Ground-state bootstrap of four planar rotors with antiferromagnetic coupling

The angles φⱼ have period 2π, and nⱼ = −i ∂/∂φⱼ has no cut-off. H = n₁² + n₂² + n₃² + 0.5n₄² + V, with
  V = 2 cos(φ₁ − φ₄) + 2 cos(φ₂ − φ₄) + 2 cos(φ₃ − φ₄) − cos 3φ₁ − cos 3φ₂ − cos 3φ₃ − cos 3φ₄.
Bound the ground energy E₀ on both sides.

Bounds are rounded outwards (lower ones down, upper ones up). Gaps and growth factors come from the printed numbers.

The ground state is invariant under (φ₁, φ₂, φ₃, φ₄) → (−φ₁, −φ₂, −φ₃, −φ₄), (φ₂, φ₃) → (φ₃, φ₂) and (φ₁, φ₂) → (φ₂, φ₁). For an angle θ, write i[H, θ] = 2κm with [θ, m] = i, and V′ = i[m, V]. The stationarity of m sin tθ is the recursion 2κt⟨m cos tθ m⟩ = ⟨V′ sin tθ⟩ − ½κt³⟨cos tθ⟩. For instance, at t = 1:
  θ = 3φ₁: κ = 9, m = (1/3)n₁, V′ = (−2 sin(φ₁ − φ₄) + 3 sin 3φ₁)/3
    ⟨m cos θ m⟩ = (3 − 27⟨cos 3φ₁⟩ − 2⟨cos(2φ₁ + φ₄)⟩ + 2⟨cos(4φ₁ − φ₄)⟩ − 3⟨cos 6φ₁⟩)/108
  θ = φ₁ − φ₄: κ = 1.5, m = (2n₁ − n₄)/3, V′ = (−6 sin(φ₁ − φ₄) − 2 sin(φ₂ − φ₄) − 2 sin(φ₃ − φ₄) + 6 sin 3φ₁ − 3 sin 3φ₄)/3
    ⟨m cos θ m⟩ = (−12 − 9⟨cos(φ₁ − φ₄)⟩ − 4⟨cos(φ₁ − φ₃)⟩ − 4⟨cos(φ₁ − φ₂)⟩ + 12⟨cos(2φ₁ + φ₄)⟩ + 6⟨cos(φ₁ + 2φ₄)⟩ + 12⟨cos(2φ₁ − 2φ₄)⟩ + 4⟨cos(φ₁ + φ₂ − 2φ₄)⟩ + 4⟨cos(φ₁ + φ₃ − 2φ₄)⟩ − 12⟨cos(4φ₁ − φ₄)⟩ − 6⟨cos(φ₁ − 4φ₄)⟩)/36
  θ = 3φ₄: κ = 4.5, m = (1/3)n₄, V′ = (2 sin(φ₁ − φ₄) + 2 sin(φ₂ − φ₄) + 2 sin(φ₃ − φ₄) + 3 sin 3φ₄)/3
    ⟨m cos θ m⟩ = (6 − 4⟨cos(φ₁ + 2φ₄)⟩ − 4⟨cos(φ₂ + 2φ₄)⟩ − 4⟨cos(φ₃ + 2φ₄)⟩ − 27⟨cos 3φ₄⟩ + 4⟨cos(φ₁ − 4φ₄)⟩ + 4⟨cos(φ₂ − 4φ₄)⟩ + 4⟨cos(φ₃ − 4φ₄)⟩ − 6⟨cos 6φ₄⟩)/108

For a real periodic F, H is the local energy ε = (H exp F)/exp F plus a positive form in the operators ∂ⱼ − ∂ⱼF. Take
  F = −0.5 cos(φ₁ − φ₄) − 0.5 cos(φ₂ − φ₄) − 0.5 cos(φ₃ − φ₄) + 0.1 cos 3φ₁ + 0.1 cos 3φ₂ + 0.1 cos 3φ₃ + 0.1 cos 3φ₄
  ∂₁F = 0.5 sin(φ₁ − φ₄) − 0.3 sin 3φ₁
  ∂₂F = 0.5 sin(φ₂ − φ₄) − 0.3 sin 3φ₂
  ∂₃F = 0.5 sin(φ₃ − φ₄) − 0.3 sin 3φ₃
  ∂₄F = −0.5 sin(φ₁ − φ₄) − 0.5 sin(φ₂ − φ₄) − 0.5 sin(φ₃ − φ₄) − 0.3 sin 3φ₄
  ε = −0.72 + 1.25 cos(φ₁ − φ₄) − 0.125 cos(φ₁ − φ₃) − 0.125 cos(φ₁ − φ₂) + 1.25 cos(φ₂ − φ₄) − 0.125 cos(φ₂ − φ₃) + 1.25 cos(φ₃ − φ₄) − 0.1 cos 3φ₁ + 0.15 cos(2φ₁ + φ₄) + 0.075 cos(φ₁ + 2φ₄) − 0.1 cos 3φ₂ + 0.15 cos(2φ₂ + φ₄) + 0.075 cos(φ₂ + 2φ₄) − 0.1 cos 3φ₃ + 0.15 cos(2φ₃ + φ₄) + 0.075 cos(φ₃ + 2φ₄) − 0.55 cos 3φ₄ + 0.1875 cos(2φ₁ − 2φ₄) + 0.125 cos(φ₁ + φ₂ − 2φ₄) + 0.125 cos(φ₁ + φ₃ − 2φ₄) + 0.1875 cos(2φ₂ − 2φ₄) + 0.125 cos(φ₂ + φ₃ − 2φ₄) + 0.1875 cos(2φ₃ − 2φ₄) − 0.15 cos(4φ₁ − φ₄) − 0.075 cos(φ₁ − 4φ₄) − 0.15 cos(4φ₂ − φ₄) − 0.075 cos(φ₂ − 4φ₄) − 0.15 cos(4φ₃ − φ₄) − 0.075 cos(φ₃ − 4φ₄) + 0.045 cos 6φ₁ + 0.045 cos 6φ₂ + 0.045 cos 6φ₃ + 0.0225 cos 6φ₄
A sum of squares proves ε ≥ −4.4, so E₀ ≥ −4.4.

At level L, an operator O combines products of up to L of V's exponentials, and of up to L − 1 with one nⱼ. Every state has ⟨O†O⟩ ≥ 0, and the ground state is stationary and has ⟨O†[H, O]⟩ ≥ 0 too. The least and greatest ⟨H⟩ that they allow bound E₀, by exactly checked semidefinite duals. The gap is from the lower bound to the best trial energy, relative to the energy gained from V, −E₀ ≈ 2.99.

L | operators | lower, from ⟨O†O⟩ alone | lower | upper | gap | seconds
1 | 19 | −4.51 | −3.83 | none | 0.28 | 0.2
2 | 173 | −3.026 | −3.009 | 3.25 | 0.0050 | 92

Trial states give E₀ ≤ −2.55 (a product state) and E₀ ≤ −2.994 (all |nⱼ| ≤ 9). With constraints left out at level 2:

restriction | lower | distance from the best trial energy grows by
only multiples of one term's angle | −3.062 | ×4.5
⟨O†[H, O]⟩ ≥ 0 only at level 1, stationarity kept | −3.021 | ×1.8
no new operator uses φ₁ − φ₄, φ₂ − φ₄ or φ₃ − φ₄ | −3.40 | ×27

The constraints bound other means too. The last two columns are uncertified.

mean of | certified at level 2, with ⟨H⟩ ≤ the trial energy | an optimum of ⟨O†O⟩ ≥ 0 at level 1 | product state
cos(φ₁ − φ₄) | [−0.694, −0.665] | −0.75 | −0.62
cos 3φ₁ | [0.094, 0.132] | 0.38 | 0.057

Second-order perturbation theory gives −4.28, which is provably too low. The harmonic approximation min V + ½Σω, with min V ≈ −8.360 and ω ≈ 2.52, 4.53, 4.53, 4.67, gives −0.235, which is provably too high.